The hyperfine ground state of a colour centre with 13 nuclei

A spin 1, S₁, has H = Σ A S₁·I (model values, MHz) with 3 × ¹³C (I = 1/2, A = 12), 3 × ¹³C (I = 1/2, A = 6), 3 × ¹³C (I = 1/2, A = 2), 3 × ¹³C (I = 1/2, A = −3) and 1 × ¹⁵N (I = 1/2, A = −60). Bound the lowest energy E₀.

Bounds are rounded outwards (lower ones down, upper ones up), term by term in the sums for δ. Errors come from the printed bounds.

E₀ is at least the sum of the minima of H's parts, and for spins a ≤ b a dot product lies between −a(b+1) and ab. Nucleus by nucleus, E₀ ≥ −3×12×(1/2)×(1 + 1) − 3×6×(1/2)×(1 + 1) − 3×2×(1/2)×(1 + 1) − 3×3×1×(1/2) − 60×1×(1/2) = −94.5.

Call the groups' total spins S₂ to S₆. A star of bonds has no sign problem, so by Perron–Frobenius the ground state has each at its largest size, K = 3×1/2 = 3/2 for S₂, 3×1/2 = 3/2 for S₃, 3×1/2 = 3/2 for S₄, 3×1/2 = 3/2 for S₅ and 1/2 for S₆. Lieb–Mattis gives its total spin, S = |3/2 + 3/2 + 3/2 − 3/2 − 1/2 − 1| = 3/2. The collinear state gives E₀ ≤ −1×(12×3/2 + 6×3/2 + 2×3/2 + 3×3/2 + 60×1/2) = −64.5, and group by group E₀ ≥ −12×1×(3/2 + 1) − 6×1×(3/2 + 1) − 2×1×(3/2 + 1) − 3×1×(3/2) − 60×1×(1/2) = −84.5.

Slice the couplings into nested layers, each with one coupling to a sum of spins S(…):
  6 S₁·S₂ ≥ −6×1×(3/2 + 1) = −15
  4 S₁·S(2,3) ≥ −4×1×(3 + 1) = −16
  2 S₁·S(2,3,4) ≥ −2×1×(9/2 + 1) = −11
  −3 S₁·S₅ ≥ −3×1×(3/2) = −4.5
  −60 S₁·S₆ ≥ −60×1×(1/2) = −30
So E₀ ≥ −76.5.

The negative couplings give at least −34.5, and the positive ones can be treated better. Split S₁ into 2 spins 1/2, and minimize each alone. For spin 1/2 and A > 0 the ground state has every group up and the central spin down, mixed with single flip-flops. Its energy is −ΣAK/2 − δ, where the secular equation reads δ = Σ A²K/(2ΣAK + 2δ − A). Here 2ΣAK = 60 and A²K = 12²×3/2 = 216, 6²×3/2 = 54, 2²×3/2 = 6. The right side falls with δ, so upper and lower bounds alternate, starting from half the largest A:
  δ ≤ 6 gives δ ≥ 216/60 + 54/66 + 6/70 ≥ 3.6 + 0.818 + 0.085 = 4.503
  δ ≥ 4.503 gives δ ≤ 216/57.006 + 54/63.006 + 6/67.006 ≤ 3.79 + 0.858 + 0.09 = 4.738
  δ ≤ 4.738 gives δ ≥ 216/57.476 + 54/63.476 + 6/67.476 ≥ 3.758 + 0.8507 + 0.0889 = 4.6976
  δ ≥ 4.6976 gives δ ≤ 216/57.3952 + 54/63.3952 + 6/67.3952 ≤ 3.7634 + 0.8518 + 0.0891 = 4.7043
So E₀ ≥ −34.5 − 2×(60/4 + 4.7043) = −73.9086.

From above, couple spins of sizes a and b to c (a ⊗ b → c), step by step. In a coupled state Sᵢ acts as gᵢS(X) (projection theorem), with g = 1 at first. Joining X to Y adds the energy G times the product S(X)·S(Y), where G = Σ A gᵢgⱼ over the bonds between them:
  Align S(1,6) to 3/2: g = 1/3 for spin 1/2 and 2/3 for spin 1, inner bonds −60×0.5 = −30.
  Align S(2,3) to 3: g = 1/2.
  S(1,6) with S(2,3), 3/2 ⊗ 3 → 3/2: product (3.75 − 3.75 − 12)/2 = −6, G = 12×(1/2)×(2/3) + 6×(1/2)×(2/3) = 6, energy −36; g scales by (3.75 − 6)/3.75 = −3/5 and 8/5.
  S(1,2,3,6) with S₄, 3/2 ⊗ 3/2 → 3: product (12 − 3.75 − 3.75)/2 = 2.25, G = 2×(−2/5) = −0.8, energy −1.8; g scales by 1/2 and 1/2.
  S(1,2,3,4,6) with S₅, 3 ⊗ 3/2 → 3/2: product (3.75 − 12 − 3.75)/2 = −6, G = −3×(−1/5) = 0.6, energy −3.6.
So E₀ ≤ −30 − 36 − 1.8 − 3.6 = −71.4, with S = 3/2.

Diagonalizing 206 states certifies −73.044 ≤ E₀ ≤ −73.043 MHz. Measured from the upper end, and relative to the 8.543 that it gains below the collinear state, the errors are 251% for nuclei, 134% for groups, 40% for layers, 10% for δ and 19% for the coupled state. At total Sᶻ = 3/2, ⟨Sᶻ⟩ ≈ −0.518 for S₁, 0.864 for S₂, 1.019 for S₃, 1.273 for S₄, −0.873 for S₅ and −0.264 for S₆, which add up to it apart from rounding.